He⁺ in a hard sphere with an electric field

In atomic units and without spin, H = ½p² − 2/r + 6z in the continuum ball r < 1, with ψ = 0 at its wall. Enclose E, the lowest level with L_z = 0. Levels are counted within that sector.

Bounds are rounded outwards (lower ones and floors down, upper ones up). Gaps come from the printed numbers.

Split off U = 6z, which is at least −6 in the ball. The rest separates, and local energies bound its first levels:
level | orbital | at least | with U = −6
1 | 1s | −0.51 | −6.51
2 | 2p | 6.30 | 0.30
3 | 3d | 13.31 | 7.31

Try f = (1 − r)Y(0, 0), where Y(ℓ, m) are normalized spherical harmonics with Condon–Shortley signs.
  zY(0, 0) = r[(√3/3)Y(1, 0)], and ⟨r⟩ = 1/2.
With ⟨½p²⟩ = 5 and ⟨1/r⟩ = 5/2, E ≤ 5 − 5 ≤ 0.00, and the variance is 13.43. Temple's bound E ≥ ⟨H⟩ − variance/(ρ − ⟨H⟩) needs a floor ρ under level 2 but above ⟨H⟩, and 0.30 is one.

To raise it, replace U by sU − 6(1 − s), so that every level rises with s. A floor ρ for one level then stays valid at larger s. There, each negative root of (H − ρ)v = μ(H − ρ)²v in a basis gives a floor ρ + 1/μ for one of the levels below (Lehmann). With 105 polynomials, and each s chosen beforehand from their Ritz values:
s | floor used | new floors, from level 1 | seconds, given the matrices
1 | 7.31 for level 3 | −0.89, 6.00 | 0.007
With ρ = 6.00 as the floor for level 2, the single function f gives E ≥ 0.000 − 13.43/6 ≥ −2.3. Four orthogonal functions, each normalized, do better:
function | row of H | row of H² | coefficient
(1 − r)Y(0, 0) | 0, 2.64575, 1.85164, 0 | 13.4286, 55.1828, 16.2019, 11.8328 | 30
(1 − r)(r − 1/2)Y(0, 0) | 2.64575, 14.00000, 1.22474, 1.58114 | 55.1828, 326.0000, 37.9671, 80.6381 | −5
r(1 − r)Y(1, 0) | 1.85164, 1.22474, 7.00000, 3.87298 | 16.2019, 37.9671, 93.0000, 242.7586 | −5
r(1 − r)(r − 5/8)Y(1, 0) | 0, 1.58114, 3.87298, 28.20000 | 11.8328, 80.6381, 242.7586, 1354.9418 | 1
That mixture has ⟨H⟩ ≈ −789.3212/951 ≈ −0.82999, ⟨H²⟩ ≈ 1874.6278/951 ≈ 1.9712 and variance 1.28, so −1.02 ≤ E ≤ −0.82.

Lehmann's lower bound is Temple's for the best mixture. Here it and Ritz's upper bound use polynomials in r, x, y and z that vanish at the wall, and Δ ≈ 6.88 is the distance to level 2.
degree | functions | Lehmann from 0.30 | Lehmann from 6.00 | Ritz | gap/Δ | seconds, given the matrices
1 | 1 | −45 | −2.3 | 0.1 | 0.35 | 0.004
2 | 3 | −3.0 | −1.05 | −0.81 | 0.035 | 0.005
3 | 6 | −1.04 | −0.8863 | −0.8807 | 8.1e-4 | 0.005
4 | 10 | −0.8904 | −0.88398 | −0.88363 | 5.1e-5 | 0.005
5 | 15 | −0.88428 | −0.883765 | −0.883716 | 7.1e-6 | 0.006
7 | 28 | −0.88372067 | −0.883720498 | −0.883720463 | 5.1e-9 | 0.006

The best function has ⟨z⟩ ≈ −0.127 (f has 0), and its largest weights are 0.94598 on Y(0, 0), 0.05309 on Y(1, 0), 9.2e-4 on Y(2, 0) and 7.5e-6 on Y(3, 0) (uncertified).

Scaling the applied field:
factor | steps in s | level 2's floor before | after | lower | upper
0.1 | 0 | 5.70 | 5.70 | −0.5039 | −0.5038
0.3 | 1 | 4.50 | 6.27 | −0.5347 | −0.5346
0.7 | 1 | 2.10 | 6.15 | −0.6885 | −0.6884
1 | 1 | 0.30 | 6.00 | −0.8838 | −0.8837
1.3 | 1 | −1.50 | 5.11 | −1.1464 | −1.1463